Ground-state bootstrap of two coupled Kerr oscillators with one- and two-photon driving

Bosonic modes a and b have, with no cut-off on the number of quanta,
  H = a†²a² − a†a − 2(a†² + a²) + 2b†²b² − b†b − 2(b† + b) − (a†²b + b†a²).
Bound its lowest eigenvalue E₀ on both sides.

Bounds, including derived ones, are rounded outwards (lower ones down, upper ones up). Widths and growth factors come from the printed numbers, and keep two significant digits.

Means are taken in a ground state, averaged over a → −a and complex conjugation, so they are real. The equations of motion are
  [a, H] = 2a†a² − 2a†b − 4a† − a
  [b, H] = 4b†b² − a² − b − 2
Stationarity, ⟨[O, H]⟩ = 0, gives
  O = b: 4⟨b†b²⟩ − ⟨a²⟩ − ⟨b⟩ − 2 = 0
  O = a²: 4⟨a†a³⟩ − 4⟨a†ab⟩ − 8⟨a†a⟩ − 2⟨b⟩ − 4 = 0
  O = b²: 8⟨b†b³⟩ − 2⟨a²b⟩ + 2⟨b²⟩ − 4⟨b⟩ = 0
  O = b†a²: 4⟨a†b†a³⟩ − 4⟨b†²a²b⟩ + ⟨a†²a²⟩ − 4⟨a†b†ab⟩ + ⟨b†a²⟩ − 8⟨a†ab⟩ + 2⟨a²⟩ − 2⟨b†b⟩ − 4⟨b⟩ = 0
No operator lowers the ground energy, so ⟨O†[H, O]⟩ ≥ 0:
  O = a: −2⟨a†²a²⟩ + 2⟨b†a²⟩ + 4⟨a²⟩ + ⟨a†a⟩ ≥ 0
  O = a†: 2⟨a†²a²⟩ − 2⟨b†a²⟩ − 4⟨a²⟩ + 3⟨a†a⟩ − 1 ≥ 0
  O = b: −4⟨b†²b²⟩ + ⟨b†a²⟩ + ⟨b†b⟩ + 2⟨b⟩ ≥ 0
  O = b†: 4⟨b†²b²⟩ − ⟨b†a²⟩ + 7⟨b†b⟩ − 2⟨b⟩ − 1 ≥ 0
  O = a†a: 4⟨b†a²⟩ + 8⟨a²⟩ ≥ 0
  O = a†b: 2⟨a†²b†a²b⟩ − 4⟨a†b†²ab²⟩ + ⟨a†b†a³⟩ − 2⟨b†²a²b⟩ − 4⟨b†a²b⟩ + 4⟨a†b†ab⟩ − 4⟨b†²b²⟩ + ⟨b†a²⟩ + 2⟨a†ab⟩ + 2⟨b⟩ ≥ 0

For a short certificate, H equals −17.7 + v†Gv, where the positive pivots of G's Gaussian elimination show that it is a sum of squares:
  v = (a², b†b, a†a, b, b†, 1), G = [0.868, 0, 0, −1, 0, −2; 0, 2, 0, 1.04, −1.04, −3.41; 0, 0, 0.132, 0, 0, −0.566; −1, 1.04, 0, 3.054, 0, −1.79; 0, −1.04, 0, 0, 0.766, 0.83; −2, −3.41, −0.566, −1.79, 0.83, 16.934], pivots ≈ 0.87, 2.0, 0.13, 1.4, 0.010, 0.084
So E₀ ≥ −17.7.

By themselves, squares O†O with O above degree 2 add nothing, since their leading terms can't cancel. They count in the rows that impose both ⟨O†O⟩ ≥ 0 and ⟨O†[H, O]⟩ ≥ 0. The table has the least and greatest ⟨H⟩ that the constraints allow, for all O up to a degree, from exactly checked semidefinite duals. The width between them is relative to 1.08, the best upper bound's gain over the best coherent state, whose energy is about −15.783.

constraints | free moments | lower | upper | width | seconds
squares only | 21 | −16.963 | none | — | 0.02
both, degree 2 | 31 | −16.963 | −8.232 | 8.1 | 0.08
both, degree 3 | 69 | −16.900 | −16.794 | 0.098 | 0.5
both, degree 4 | 127 | −16.865235 | −16.8636 | 0.0015 | 4
both, degree 5 | 209 | −16.86517043 | −16.8639 | 0.0012 | 43

A trial state with 30 oscillator states a mode gives E₀ ≤ −16.86517042. With constraints left out at degree 4, each bound's distance from the opposite end of the best interval, [−16.86517043, −16.86517042], grows by the factor in brackets:

restriction | lower | upper
O above degree 2 only annihilates | −16.951 (×1300) | −16.676 (×120)
O above degree 2 has at most one creation operator | −16.8675 (×36) | −16.849 (×10)
no O above degree 2 mixes modes | −16.8697 (×70) | −16.830 (×22)
⟨O†[H, O]⟩ ≥ 0 only to degree 3, stationarity kept | −16.86541 (×3.7) | −16.8630 (×1.4)
⟨O†O⟩ only to degree 3 | −16.8707 (×86) | −16.8589 (×4.0)

With ⟨H⟩ at most the trial state's energy, the constraints bound other means, beside uncertified values.

mean of | certified at degree 4 | an optimum with squares only
a†a | [3.80154, 3.80174] | 3.87
b†b | [1.67917, 1.67921] | 1.68
a†²a² | [14.0424, 14.0440] | 13.98
a†² + a² | [7.45615, 7.45655] | 7.43
a†b†ab | [6.13003, 6.13039] | 6.29

The best coherent state, rounded to a = 1.9 and b = 1.2, gives E₀ ≤ −15.774. The ratio ⟨a†²a²⟩/⟨a†a⟩² is in [0.9715, 0.9718], so the number distribution is narrower than Poisson's. The covariance of a†a and b†b is negative, in [−0.25389, −0.25304].